A one-dimensional mixture of two Bose gases and one Fermi gas with contact repulsion

Spinless particles fill an infinite line, with ħ = 1, total density 1 and pair potentials λc δ(x − x′). We bound the ground-state energy per particle, E, at λ = 0.02, 0.1, 1 and 5.

Species | Density | Mass | c with A | c with B | c with C
A (boson) | 0.2 | 1 | 5 | 2 | 3
B (boson) | 0.7 | 2 | 2 | 3 | 1
C (fermion) | 0.1 | 1 | 3 | 1 | –

Bounds on E and e(γ) are rounded outwards (lower ones down, upper ones up). Gaps come from the printed numbers.

A Lieb–Liniger gas of density n, inverse mass μ and coupling g has the energy density μn³e(γ)/2, with γ = g/(μn). Here e rises from γ at weak coupling to π²/3, and is enclosed from its integral equation, at the unrounded γ. The lowest state of any symmetry is bosonic, so this is a lower bound for any set of species that share μ and g. Split H into such pieces, where the μ's of those that hold a species add to at most its 1/mass, and the g's of those that hold a pair to at most its λc. The pieces' energies add to a lower bound. Like fermions never meet, so their coupling counts as ∞.

λ | Piece | n | μ | g | γ | e(γ) ≥ | Energy
0.02 | ABC | 1 | 0.15 | 0.02 | 0.133 | 0.1138 | 0.008535
0.02 | AB | 0.9 | 0.2 | 0.02 | 0.111 | 0.09619 | 0.007012
0.02 | AC | 0.3 | 0.15 | 0.04 | 0.889 | 0.5835 | 0.001182
0.02 | A | 0.2 | 0.5 | 0.02 | 0.200 | 0.1646 | 0.000329
0.02 | B | 0.7 | 0.15 | 0.02 | 0.190 | 0.1575 | 0.004052
0.02 | C | 0.1 | 0.7 | ∞ | ∞ | 3.289 | 0.001151
So E ≥ 0.02226.
0.1 | ABC | 1 | 0.19 | 0.1 | 0.526 | 0.3820 | 0.03629
0.1 | AB | 0.9 | 0.18 | 0.1 | 0.617 | 0.4358 | 0.02859
0.1 | AC | 0.3 | 0.43 | 0.2 | 1.55 | 0.8826 | 0.00512
0.1 | A | 0.2 | 0.2 | 0.1 | 2.50 | 1.211 | 0.00097
0.1 | B | 0.7 | 0.13 | 0.1 | 1.10 | 0.6866 | 0.01531
0.1 | C | 0.1 | 0.38 | ∞ | ∞ | 3.289 | 0.00062
So E ≥ 0.0869.
1 | ABC | 1 | 0.23 | 1 | 4.35 | 1.653 | 0.1901
1 | AB | 0.9 | 0.19 | 1 | 5.85 | 1.897 | 0.1314
1 | AC | 0.3 | 0.579 | 2 | 11.5 | 2.407 | 0.0188
1 | A | 0.2 | 0.001 | 1 | 5000 | 3.287 | 0.00001
1 | B | 0.7 | 0.08 | 1 | 17.9 | 2.667 | 0.0366
1 | C | 0.1 | 0.191 | ∞ | ∞ | 3.289 | 0.0003
So E ≥ 0.377.
5 | ABC | 1 | 0.36 | 5 | 13.9 | 2.526 | 0.4547
5 | AB | 0.9 | 0.14 | 5 | 39.7 | 2.982 | 0.1522
5 | AC | 0.3 | 0.5 | 10 | 66.7 | 3.101 | 0.0209
5 | C | 0.1 | 0.14 | ∞ | ∞ | 3.289 | 0.0002
So E ≥ 0.628. Unused coupling: AA 5, BB 5.

From above, a group of species shares one Lieb–Liniger wavefunction, with μ averaged over its particles and g over its pairs. Groups that overlap are independent, and add the mean field λc n n′ for each two of their species. Separate domains divide the line; n is then the density inside one, and its energy is weighted by its share.

λ | Group | Domain (share) | n | μ | g | γ | e(γ) ≤ | Energy
0.02 | A | 1 (1) | 0.2 | 1 | 0.1 | 0.500 | 0.36600 | 0.001464
0.02 | B | 1 (1) | 0.7 | 0.5 | 0.06 | 0.171 | 0.14321 | 0.012280
0.02 | C | 1 (1) | 0.1 | 1 | ∞ | ∞ | 3.2899 | 0.001645
Mean field adds 0.008200, so E ≤ 0.02359.
0.1 | A | 1 (1) | 0.2 | 1 | 0.5 | 2.50 | 1.212 | 0.00485
0.1 | B | 1 (1) | 0.7 | 0.5 | 0.3 | 0.857 | 0.5673 | 0.04865
0.1 | C | 1 (1) | 0.1 | 1 | ∞ | ∞ | 3.290 | 0.00165
Mean field adds 0.04100, so E ≤ 0.0962.
1 | A | 1 (0.25) | 0.8 | 1 | 5 | 6.25 | 1.952 | 0.1249
1 | B | 2 (0.75) | 14/15 | 0.5 | 3 | 6.43 | 1.975 | 0.3011
1 | C | 2 (0.75) | 2/15 | 1 | ∞ | ∞ | 3.290 | 0.0029
Mean field adds 0.0933, so E ≤ 0.523.
5 | AB | 1 (0.87) | 30/29 | 11/18 | 1115/81 | 21.8 | 2.764 | 0.8134
5 | C | 2 (0.13) | 10/13 | 1 | ∞ | ∞ | 3.290 | 0.0973
So E ≤ 0.911.

Method | λ = 0.02 | λ = 0.1 | λ = 1 | λ = 5
E ≥, pieces of one species (0.03 s per λ) | 0.01538 | 0.0551 | 0.201 | 0.271
E ≥, pieces of up to two species (0.06 s) | 0.02206 | 0.0862 | 0.355 | 0.527
E ≥, pieces of up to three species (0.09 s) | 0.02226 | 0.0869 | 0.377 | 0.628
E ≤, all independent | 0.02359 | 0.0962 | 0.612 | 2.322
E ≤, one group | 1.06921 | 1.0693 | 1.070 | 1.070
E ≤, all apart | 0.05071 | 0.1617 | 0.622 | 0.914
E ≤, best grouping | 0.02359 | 0.0962 | 0.523 | 0.911
best gap/upper bound | 5.6% | 9.7% | 28% | 31%